11 repelling beads joined by 10 springs into a star with arms of 1, 1, 4 and 4 springs

Classical beads a to k move in a plane. Each of the springs ab, bc, cd, de, ef, eg, eh, hi, ij, jk has the energy r²/2, and each of the 55 pairs of beads adds −ln r, r being their distance. Springs can cross. Enclose the lowest energy E₀.

Bounds are rounded outwards (lower ones down, upper ones up), the best c down, and energies in other dimensions up. Gaps come from the printed bounds.

For any w > 0, −ln r ≥ m(w) − wr²/2 with m = (1 + ln w)/2, and equality at w = 1/r². Giving each pair a weight w leaves Σ m(w) plus a quadratic form in the positions, with the matrix Ω = L − L(w), where L is the springs' graph Laplacian and L(w) that of the weights. So Ω ⪰ 0 proves E₀ ≥ Σ m(w).

Equal weights. The degrees are 1, 2, 2, 2, 4, 1, 1, 2, 2, 2, 1, and det(λ − L) = λ(λ − 1)³(λ³ − 6λ² + 9λ − 1)(λ⁴ − 11λ³ + 39λ² − 48λ + 11). Its lowest nonzero root, 0.1206, must cover the eigenvalue 11w of L(w), so w = 0.01096 (rounded down) and E₀ ≥ −96.63.

Paths. There are 10, 12, 10, 9, 8, 3, 2, 1 pairs at graph distances D = 1, 2, 3, 4, 5, 6, 7, 8. Try w = c/D². By Cauchy–Schwarz a pair's r² is at most D times the sum of r² along a shortest path, so it loads each spring there by c/D, shared equally among such paths. The loads, divided by c, are
de eh: 1 + 4/2 + 5/3 + 6/4 + 6/5 + 3/6 + 2/7 + 1/8 = 8.2774
cd hi: 1 + 2/2 + 5/3 + 5/4 + 5/5 + 3/6 + 2/7 + 1/8 = 6.8274
bc ij: 1 + 2/2 + 2/3 + 4/4 + 4/5 + 2/6 + 2/7 + 1/8 = 5.2107
ef eg: 1 + 3/2 + 2/3 + 2/4 + 2/5 = 4.0667
ab jk: 1 + 1/2 + 1/3 + 1/4 + 3/5 + 1/6 + 1/7 + 1/8 = 3.1179
Loads up to 1 keep Ω ⪰ 0, so c ≈ 0.1208. The unrounded c gives m ≈ −0.5568, −1.2499, −1.6554, −1.9431, −2.1662, −2.3485, −2.5027, −2.6362 and E₀ ≥ −86.63. Testing Ω directly allows c = 0.1609, for −78.75.

Free weights. E is convex in the Gram matrix of the beads, so its minimum in 10 dimensions is easy to find, and its unrounded distances give the best w, here rounded down.
pairs | D | r | w | m
ab jk | 1 | 1.591 | 0.395 | 0.0356
bc ij | 1 | 2.243 | 0.198 | −0.3097
cd hi | 1 | 2.716 | 0.135 | −0.5012
de eh | 1 | 3.245 | 0.0949 | −0.6775
ef eg | 1 | 1.425 | 0.492 | 0.1454
ac ik | 2 | 3.834 | 0.068 | −0.8441
bd hj | 2 | 4.959 | 0.0406 | −1.1020
ce ei | 2 | 5.961 | 0.0281 | −1.2860
df dg fh gh | 2 | 3.544 | 0.0796 | −0.7654
dh | 2 | 6.490 | 0.0237 | −1.3711
fg | 2 | 2.851 | 0.123 | −0.5478
ad hk | 3 | 6.550 | 0.0233 | −1.3797
be ej | 3 | 8.204 | 0.0148 | −1.6066
cf cg fi gi | 3 | 6.129 | 0.0266 | −1.3134
ch di | 3 | 9.206 | 0.0117 | −1.7241
ae ek | 4 | 9.795 | 0.0104 | −1.7830
bf bg fj gj | 4 | 8.327 | 0.0144 | −1.6203
bh dj | 4 | 11.449 | 0.00762 | −1.9385
ci | 4 | 11.922 | 0.00703 | −1.9788
af ag fk gk | 5 | 9.898 | 0.0102 | −1.7927
ah dk | 5 | 13.040 | 0.00588 | −2.0681
bi cj | 5 | 14.165 | 0.00498 | −2.1512
ai ck | 6 | 15.756 | 0.00402 | −2.2582
bj | 6 | 16.408 | 0.00371 | −2.2984
aj bk | 7 | 17.999 | 0.00308 | −2.3914
ak | 8 | 19.590 | 0.0026 | −2.4761
Ω has the diagonal 0.467, 1.303, 1.49, 1.498, 2.72, 0.123, 0.123, 1.498, 1.49, 1.303, 0.467, and exact elimination finds only the positive pivots 0.467, 0.520, 0.500, 0.298, 0.514, 0.009, 0.0008, 0.330, 0.213, 0.03. So E₀ ≥ −74.320. Weights of 14 digits (0.01 s) give −74.275721, and with the best of 150 descents in 2D,
−74.275721 ≤ E₀ ≤ −74.275720.

Relative to the spring energy, which the virial theorem fixes at 27.5, the gap is 81% with equal weights, 45% with paths, 16% with the best c and under 0.0001% with free weights. The relaxed optimum spans 2 dimensions (numerically), with Σx² = 419, 4.06 along its principal axes. In 1D the best found is −72.170.